Certified bond orders and spin densities of an open chain of 4 sites in the Hubbard model

The four sites have one orbital each, and the three bonds are 1–2–3–4. The Hamiltonian is H = −t Σ hᵢⱼ + U Σ nᵢ↑nᵢ↓, where hᵢⱼ = Σσ (c†ᵢσ cⱼσ + h.c.) hops along a bond. Here t = 1 and U = 8, so energies are in units of t.

Consider the lowest state of this finite lattice model with three electrons and total spin S = Sᶻ = 1/2, or the equal mixture if there are several. We bound its expectation values of nine local operators X, such as h₂₃, Sᶻ₁, n₁↑n₁↓ and S₁·S₂. A bond's order is ⟨hᵢⱼ⟩/2.

Bounds are rounded outwards (lower ones down, upper ones up, after a tiny safety margin that can shift even round values). Ratios and percentages come from the printed numbers.

The one-electron levels are ±1.618 and ±0.618, so three free electrons leave an open shell, with one in the orbital at −0.618. Site by site, the frontier orbital is (0.60, 0.37, −0.37, −0.60) at −0.618. A numerical eigenvector of spin 1/2 over 24 determinants shows that the lowest doublet has ⟨H⟩ ≤ −2.2079, against −1.6770 for the best determinant found, a correlation energy of 0.5309. So that doublet's ⟨X⟩ lies between the least and greatest values over all moments that obey its ceiling on ⟨H⟩, make ⟨A†B⟩ a positive semidefinite matrix, and have ⟨A†Z⟩ = 0 for Z = Σnᵢ − 3 and the total Sᶻ − 1/2 and S⁺. Operators that lead to an impossible sector are set to annihilate the state. They are also invariant under the symmetry (1↔4, 2↔3). A and B run over 1, cᵢσ, nᵢ, nᵢ↑nᵢ↓, cᵢ↑cᵢ↓ and the spins Sᵢ and the families below, together with adjoints, spin-rotated images and i ↔ j.

level | added | moments | ⟨H⟩ ≥ | room under the ceiling | room/correlation energy | seconds for all X
1 | nᵢ↓cᵢ↑ on the 4 sites | 72 | −2.7612 | 0.5533 | 104% | 0.7
2 | Sᶻᵢcⱼ↑ + S⁻ᵢcⱼ↓ on the 3 bonds | 111 | −2.3102 | 0.1023 | 19% | 1
3 | Sᶻᵢcₖ↑ + S⁻ᵢcₖ↓ on the 2 pairs i, k two bonds apart; three-site density matrices, ρ ⪰ 0 on the 2 connected triples | 274 | −2.2083 | 0.0004 | 0.075% | 3.0
4 | stationarity conditions, ⟨[H, A†B]⟩ = 0, true of any eigenstate, for A and B of the form cᵢ↑ or nᵢ↓cᵢ↑ | 280 | −2.2083 | 0.0004 | 0.075% | 3.8

Each end of each interval on ⟨X⟩ has its own verified certificate.

X | free electrons | level 1 | level 2 | level 3 | level 4 | symmetry-averaged trial state
h₁₂ | 1.342 | [0.49, 1.36] | [0.69, 1.07] | [0.8708, 0.8952] | [0.8819, 0.8838] | 0.8832
h₂₃ | 1.171 | [0.04, 1.40] | [0.71, 1.17] | [0.9350, 0.9640] | [0.9480, 0.9515] | 0.9493
h₂₃ − h₁₂ | −0.171 | [−1.15, 0.79] | [−0.27, 0.37] | [0.0455, 0.0875] | [0.0643, 0.0695] | 0.0661
Sᶻ₁ | 0.181 | [−0.07, 0.35] | [0.07, 0.33] | [0.2603, 0.2677] | [0.2631, 0.2648] | 0.2643
Sᶻ₂ | 0.069 | [−0.10, 0.32] | [−0.08, 0.18] | [−0.0177, −0.0103] | [−0.0148, −0.0131] | −0.0143
n₁↑n₁↓ | 0.069 | [−0.001, 0.058] | [0.000, 0.027] | [0.0081, 0.0099] | [0.0089, 0.0091] | 0.0090
n₂↑n₂↓ | 0.181 | [−0.001, 0.073] | [0.003, 0.046] | [0.0213, 0.0241] | [0.0226, 0.0228] | 0.0227
S₁·S₂ | −0.150 | [−0.41, 0.44] | [−0.33, −0.11] | [−0.2624, −0.2502] | [−0.2574, −0.2553] | −0.2564
S₂·S₃ | −0.121 | [−0.65, 0.44] | [−0.34, 0.00] | [−0.1765, −0.1573] | [−0.1689, −0.1650] | −0.1671

Level 1 proves that the interaction lowers ⟨n₁↑n₁↓⟩. Level 3 proves that ⟨h₂₃⟩ > ⟨h₁₂⟩, that the interaction lowers ⟨S₁·S₂⟩ and that the spin density on site 2 is negative. Subtracting level 4's intervals of h₂₃ and h₁₂ would give [0.0642, 0.0696], 1.04 times as wide as bounding the difference itself.

A worse trial state raises the ceiling. At level 3 the interval for h₁₂ then grows like this:

ceiling raised by | room | interval | width/√room
0 | 0.0004 | [0.8708, 0.8952] | 1.2
0.0004 | 0.0008 | [0.8656, 0.9003] | 1.2
0.001 | 0.0014 | [0.8598, 0.9060] | 1.2
0.006 | 0.0064 | [0.8331, 0.9320] | 1.2

From the first row to the third, the width goes as the room to the power 0.51, near the ½ expected if the least energy at fixed ⟨X⟩ is quadratic in ⟨X⟩.